Rydberg blockade on a ring of 17, at detuning Δ = 1.5

17 atoms are numbered around a ring, and neighbours are blockaded. No such pair may be doubly excited. In units of half the Rabi frequency, H = −Σ σˣᵢ − Δk on the allowed configurations, where k counts excited atoms and Δ = 1.5. Bound the lowest energy E₀.

Bounds, including those on Hψ/ψ, ⟨k⟩ and the cliques' levels, are rounded outwards (lower ones down, upper ones up). Widths come from the printed bounds.

Keeping the blockade only inside the cliques {1,2}, {3,4}, {5,6}, {7}, {8,9}, {10,11}, {12,13}, {14,15}, {16,17} enlarges the space, which can only lower the energy. Each clique is then a superatom whose drive grows as √size, with lowest level −(1.5 + √(2.25 + 4×2))/2 > −2.351 and −(1.5 + √(2.25 + 4×1))/2 = −2, so E₀ ≥ −8×2.351 − 2 = −20.808.

Off-diagonal elements are ≤ 0, so E₀ ≥ min Hψ/ψ for any ψ > 0 (Barta). The N(k) configurations with k excitations leave at most F(k) atoms free to be excited. Take ψ = 1.12ᵏ. Then Hψ/ψ (last column) is lowest for an excited set that leaves the most free:
k | N | such a set | its free atoms | F | −k/1.12 − 1.5k − 1.12F ≥
0 | 1 | {} | {1…17} | 17 | −19.04
1 | 17 | {1} | {3…16} | 14 | −18.08
2 | 119 | {1,3} | {5…16} | 12 | −18.23
3 | 442 | {1,3,5} | {7…16} | 10 | −18.38
4 | 935 | {1,3,5,7} | {9…16} | 8 | −18.54
5 | 1122 | {1,3,5,7,9} | {11…16} | 6 | −18.69
6 | 714 | {1,3,5,7,9,11} | {13,14,15,16} | 4 | −18.84
7 | 204 | {1,3,5,7,9,11,13} | {15,16} | 2 | −18.99
8 | 17 | {1,3,5,7,9,11,13,15} | {} | 0 | −19.15
So this ψ gives E₀ ≥ −19.15. From above, ψ = 1.2ᵏ weights the rows by N×1.44ᵏ ≈ 1, 24.5, 247, 1320, 4020, 6947, 6366, 2619, 314. The unrounded weights give ⟨k⟩ ≥ 5.230, so E₀ ≤ −(1.5 + 2/1.2)⟨k⟩ ≤ −16.56.

Now let ψ be any function of k. Barta gives E₀ ≥ −18.81 if every ratio r(k) = ψ(k+1)/ψ(k) has F(k)r(k) ≤ 18.81 − 1.5k − k/r(k−1). Rounding each down:
  r(0) = 18.81/17 → 1.106
  r(1) = (18.81 − 1.5 − 1/1.106)/14 → 1.171
  r(2) = (18.81 − 3 − 2/1.171)/12 → 1.175
  r(3) = (18.81 − 4.5 − 3/1.175)/10 → 1.175
  r(4) = (18.81 − 6 − 4/1.175)/8 → 1.175
  r(5) = (18.81 − 7.5 − 5/1.175)/6 → 1.175
  r(6) = (18.81 − 9 − 6/1.175)/4 → 1.175
  r(7) = (18.81 − 10.5 − 7/1.175)/2 → 1.176
and finally 18.81 − 12 − 8/1.176 ≈ 0.0073 ≥ 0. This is a tridiagonal eigenproblem with squared off-diagonals (k+1)F(k) = 17, 28, 36, 40, 40, 36, 28, 16. Rayleigh's upper bound replaces F(k) by its mean (k+1)N(k+1)/N(k), giving 17, 2²×119/17 ≈ 28.0, 3²×442/119 ≈ 33.4, 4²×935/442 ≈ 33.8, 5²×1122/935 ≈ 30.0, 6²×714/1122 ≈ 22.9, 7²×204/714 ≈ 14.0, 8²×17/204 ≈ 5.33.

Barta's and Rayleigh's bounds, each optimized separately, with parameters counted after symmetry and widths relative to the 5.0451 that driving provably gains below −12:
  ψ(k), from the two tridiagonal eigenvalues (8 parameters): [−18.8063, −16.6097], 44%
  × a factor per free atom (9 parameters, 0.1 s): [−17.5229, −16.9263], 12%
  eigenvector (all 3571 configurations): [−17.0452, −17.0451]

Eigenvectors also give E₀ ≥ −15.6412 at Δ = 1.25 and −18.5485 at 1.75. By concavity in Δ, the ground state's ⟨k⟩ lies between 4(17.0451 − 15.6412) = 5.6156 and 4(18.5485 − 17.0451) = 6.0136.